Necessary and sufficient conditions for the well r²/(1 + r²)⁴ to bind

In the continuum in three dimensions, H = −∇² − g v(r) (ħ = 1, mass ½), with v(r) = r²/(1 + r²)⁴. For angular momenta ℓ = 0, 1, 3, 4, 5, 7 and 12, bound the coupling at which the first bound state appears.

Bounds and their coefficients are rounded outwards (lower bounds down, sufficient couplings up). The table of lower bounds and the errors come from the printed numbers.

With t = ln r and λ = ℓ + ½, a sector binds exactly when some w(t), which stands for √r times the radial function, has ∫(w′² + λ²w²) dt < g∫q w² dt, where q = r²v. Hölder's inequality and the sharp Sobolev inequality on the line then require g^p I(p) ≥ C(2λ)^(2p−1), with I(p) = ∫q^p dt and C = p^p Γ(p)²/((p − 1)^(p−1) Γ(2p)) (Glaser–Martin–Grosse–Thirring). p = 1 is Bargmann's condition.

I(1) = ∫ r³/(1 + r²)⁴ dr = 1/12 ≈ 0.0833333, so g ≥ 24λ
I(5/4) = ∫ r⁴/(1 + r²)⁵ dr = 3π/256 ≈ 0.0368155, so g ≥ 36.185λ^(6/5)
I(3/2) = ∫ r⁵/(1 + r²)⁶ dr = 1/60 ≈ 0.0166667, so g ≥ 39.139λ^(4/3)
I(2) = ∫ r⁷/(1 + r²)⁸ dr = 1/280 ≈ 0.00357143, so g ≥ 38.643λ^(3/2)
I(3) = ∫ r¹¹/(1 + r²)¹² dr = 1/5544 ≈ 0.000180375, so g ≥ 34.175λ^(5/3)
I(4) = ∫ r¹⁵/(1 + r²)¹⁶ dr = 1/102960 ≈ 9.71251×10⁻⁶, so g ≥ 30.736λ^(7/4)
I(6) = ∫ r²³/(1 + r²)²⁴ dr = 1/32449872 ≈ 3.08168×10⁻⁸, so g ≥ 26.646λ^(11/6)
p → ∞ is Hardy's bound. q peaks at r ≈ 1.00, where dq/dr = −4r³(1 + r)(r − 1)/(1 + r²)⁵ vanishes, and q ≤ 0.0625 gives g ≥ 16λ².

The resulting lower bounds on g are:
ℓ | p = 1 | 5/4 | 3/2 | 2 | 3 | 4 | 6 | ∞
0 | 12.0 | 15.750 | 15.53 | 13.6 | 10.7 | 9.13 | 7.47 | 4.00
1 | 36.0 | 58.8 | 67.2 | 70.991 | 67.1 | 62.4 | 56.0 | 36.0
3 | 84.0 | 162 | 207 | 253 | 275.73 | 275.2 | 264 | 196
4 | 108 | 219 | 290 | 368 | 419.1 | 427.33 | 419.9 | 324
5 | 132 | 279 | 379 | 498 | 585 | 607.1 | 606.6 | 484
7 | 180 | 406 | 574 | 793 | 982 | 1044 | 1071.2 | 900
12 | 300 | 749 | 1135 | 1707 | 2300 | 2554 | 2732 | 2500

Martin's s-wave condition is g² ∫v dr ∫r²v dr ≥ 1. Here ∫v dr = π/32 ≈ 0.0981748 and ∫r²v dr = π/32 ≈ 0.0981748, so g ≥ 10.1.

Any trial w gives a sufficient coupling, the left side's integral over the right's. Calogero's has a kink at r = R, and the Sobolev optimizers are smooth.
ℓ = 0: √min(r/R, R/r) with R = 1 gives 1/0.056508, or 17.7. √sech(ln r) gives (3π/8)/0.0736310778, or 16.01.
ℓ = 1: min(r/R, R/r)^(3/2) with R = 1 gives 3/0.032541, or 92.2. sech(3 ln(r)/2) gives 4/0.0563320, or 71.0076.
ℓ = 3: min(r/R, R/r)^(7/2) with R = 1 gives 7/0.016684, or 420. sech²(7 ln(r)/4) gives (56/5)/0.0403792, or 277.38.
ℓ = 4: min(r/R, R/r)^(9/2) with R = 1 gives 9/0.013295, or 677. sech³(3 ln(r)/2) gives (576/35)/0.0385029, or 427.427.
ℓ = 5: min(r/R, R/r)^(11/2) with R = 1 gives 11/0.011024, or 998. sech³(11 ln(r)/6) gives (704/35)/0.0328467, or 612.4.
ℓ = 7: min(r/R, R/r)^(15/2) with R = 1 gives 15/0.0081935, or 1831. sech⁵(3 ln(r)/2) gives (2560/77)/0.0310273, or 1071.54.
ℓ = 12: min(r/R, R/r)^(25/2) with R = 1 gives 25/0.0049687, or 5032. sech⁸(25 ln(r)/16) gives (163840/2431)/0.0241948, or 2785.57.

A validated node count gives the true thresholds, and relative errors are measured from the middle of its interval. The table has them for the better upper bound and for the best finite p above. Its last columns share out the latter's loss, unless that is negligible, between the two inequalities, in the true state (uncertified).
ℓ | between | upper bound's error | p | its error | Hölder's share | Sobolev's
0 | 15.8416 and 15.8417 | 1.1% | 5/4 | 0.58% | 63% | 37%
1 | 71.00564 and 71.00565 | 0.0028% | 2 | 0.021% | – | –
3 | 276.669 and 276.670 | 0.26% | 3 | 0.34% | 56% | 44%
4 | 427.3935 and 427.3936 | 0.0078% | 4 | 0.015% | – | –
5 | 610.08 and 610.09 | 0.38% | 4 | 0.49% | 54% | 46%
7 | 1071.429 and 1071.430 | 0.010% | 6 | 0.021% | – | –
12 | 2784.669 and 2784.670 | 0.032% | 6 | 1.9% | 53% | 47%